Quantum bond vibrations in a C₁₄H₁₂ skeleton with one four-membered ring and one seven-membered ring

In a Su–Schrieffer–Heeger model without Coulomb terms, 14 π electrons in all, each of spin ½, move on 14 carbon atoms, bonded along 1–2–3–4–5–2, 3–10–9–8–7–6–4, 9–11–12–13–14. The one-electron matrix h has −t on each of the 15 bonds, and each t is the coordinate of its own untruncated oscillator, with the potential (t − 1)²/κ and the quantum ω. In units of an unstrained bond's hopping, κ = 0.8 and ω = 0.2. Enclose the ground energy E, counted from the free oscillators' zero-point energy.

Bounds are rounded outwards (lower ones down, upper ones up), and both terms of a bond's energy are rounded so as to lower it. The tables' gaps come from the printed numbers.

At t = 1, det(x + h) = x¹⁴ − 15x¹² + 83x¹⁰ − 213x⁸ − 2x⁷ + 262x⁶ + 8x⁵ − 144x⁴ − 8x³ + 30x² + 2x − 1. The occupied Hückel levels are −2.430, −1.944, −1.555, −1.350, −0.825, −0.637, −0.164, which before rounding give −17.807. A Lewis structure that doubles 1–2, 3–10, 4–5, 6–7, 8–9, 11–12, 13–14, at t = 1.8, gives E ≤ −7·2.8 = −19.6.

At any geometry the electrons' energy is at least −tr|X|, with X = h − μ, and tr|X| ≤ tr(A + XA⁻¹X)/2 for every matrix A > 0. That is quadratic in the t's, so H lies above a set of softened harmonic oscillators. For μ = 0 and a diagonal A, each atom adds −A/2. A bond gains −ct², with c the mean of 1/A on its two atoms, and its ground energy is −c/(1 − κc) + (ω/2)(√(1 − κc) − 1).
A = 2.3, as in McClelland's bound, gives E ≥ −14·1.15 − 15(0.6667 + 0.0193) = −26.39. Better, take A = 1.7 on the two atoms with one bond, 2.2 on the eight atoms with two bonds and 2.6 on the four atoms with three bonds:
one bond of type 1–2: c = 195/374, 1 − κc = 109/187, energy −0.8945 − 0.0237
one bond of type 1–3: c = 215/442, 1 − κc = 135/221, energy −0.7963 − 0.0219
four bonds of type 2–2: c = 5/11, 1 − κc = 7/11, energy −0.7143 − 0.0203
seven bonds of type 2–3: c = 60/143, 1 − κc = 95/143, energy −0.6316 − 0.0185
two bonds of type 3–3: c = 5/13, 1 − κc = 9/13, energy −0.5556 − 0.0168
So E ≥ −(2·1.7 + 8·2.2 + 4·2.6)/2 − 1·0.9182 − 1·0.8182 − 4·0.7346 − 7·0.6501 − 2·0.5724 = −26.0703.

From above, relaxing the bonds to t = 1 + κp, with p the bond order, moves the levels to −3.44, −2.83, −2.36, −2.05, −1.36, −1.17, −0.43, at an elastic cost of 4.816. From the unrounded levels, that determinant gives E ≤ −22.476, and mixing in states with one phonon and one electron–hole pair gives E ≤ −22.575 (30 ms). The unrounded levels' HOMO–LUMO gap goes from 0.415 to 1.007. The tables give upper minus lower bound relative to the upper bound's gain over Hückel, here 4.768. The choice A = |X|, with μ at the Fermi level, makes the inequality exact at one geometry. At the relaxed one its diagonal is 1.53, 2.30, 2.11, 2.20, 1.68, 1.89, 1.98, 1.86, 2.23, 1.93, 1.95, 1.93, 2.10, 1.60. The first two rows are worked above, and each later bound is a separate certificate with a full matrix A.
A | E ≥ | gap
a number | −26.39 | 80%
by number of bonds | −26.0703 | 73%
|X| with every t ≈ 1.47 | no bound: the oscillators are unstable | undefined
|X| at the relaxed geometry | −23.029 | 9.5%
optimized (20 ms) | −23.001 | 8.9%

At the relaxed geometry the comparison potential touches the true one and is convex, so for classical nuclei that geometry is the global minimum (to 10⁻⁶ in energy). The optimized A leaves frequencies of 0.46, 0.50, 0.56, 0.57, 0.58, 0.61, 0.63, 0.67, 0.69, 0.75, 0.76, 0.78, 0.80, 0.82, 0.84 times ω. Against the determinant it loses 0.525, 4.8% of that in the potential's minimum and 95.2% in zero-point energy, while the phonon admixture gains 0.099. Uncertified:
bonds | Hückel p | relaxed t | mean t in the lower bound
1–2 | 0.82 | 1.71 | 1.68
2–3 | 0.33 | 1.22 | 1.22
2–5 | 0.44 | 1.28 | 1.30
3–4 | 0.37 | 1.25 | 1.26
3–10 | 0.76 | 1.67 | 1.63
4–5 | 0.63 | 1.61 | 1.55
4–6 | 0.53 | 1.35 | 1.38
6–7 | 0.70 | 1.64 | 1.58
7–8 | 0.60 | 1.39 | 1.44
8–9 | 0.63 | 1.59 | 1.52
9–10 | 0.48 | 1.32 | 1.35
9–11 | 0.48 | 1.32 | 1.34
11–12 | 0.77 | 1.68 | 1.65
12–13 | 0.49 | 1.31 | 1.32
13–14 | 0.86 | 1.74 | 1.72

one change | range of relaxed t | E ≥, relaxed A | E ≥, optimized A | E ≤ | gap
ω = 0.03 | as above | −22.560 | −22.559 | −22.492 | 1.4%
ω = 0.3 | as above | −23.306 | −23.245 | −22.619 | 13%
ω = 0.5 | as above | −23.858 | −23.708 | −22.696 | 21%
ω = 1 | as above | −25.240 | −24.763 | −22.852 | 38%
κ = 0.1 | 1.03 to 1.09 | −18.473 | −18.471 | −18.395 | 13%
κ = 0.2 | 1.06 to 1.18 | −19.133 | −19.126 | −18.984 | 12%
κ = 0.3 | 1.09 to 1.27 | −19.789 | −19.777 | −19.575 | 11%
κ = 1.2 | 1.29 to 2.13 | −25.612 | −25.582 | −25.042 | 7.5%
κ = 1.5 | 1.34 to 2.43 | unstable | −27.533 | −26.933 | 6.6%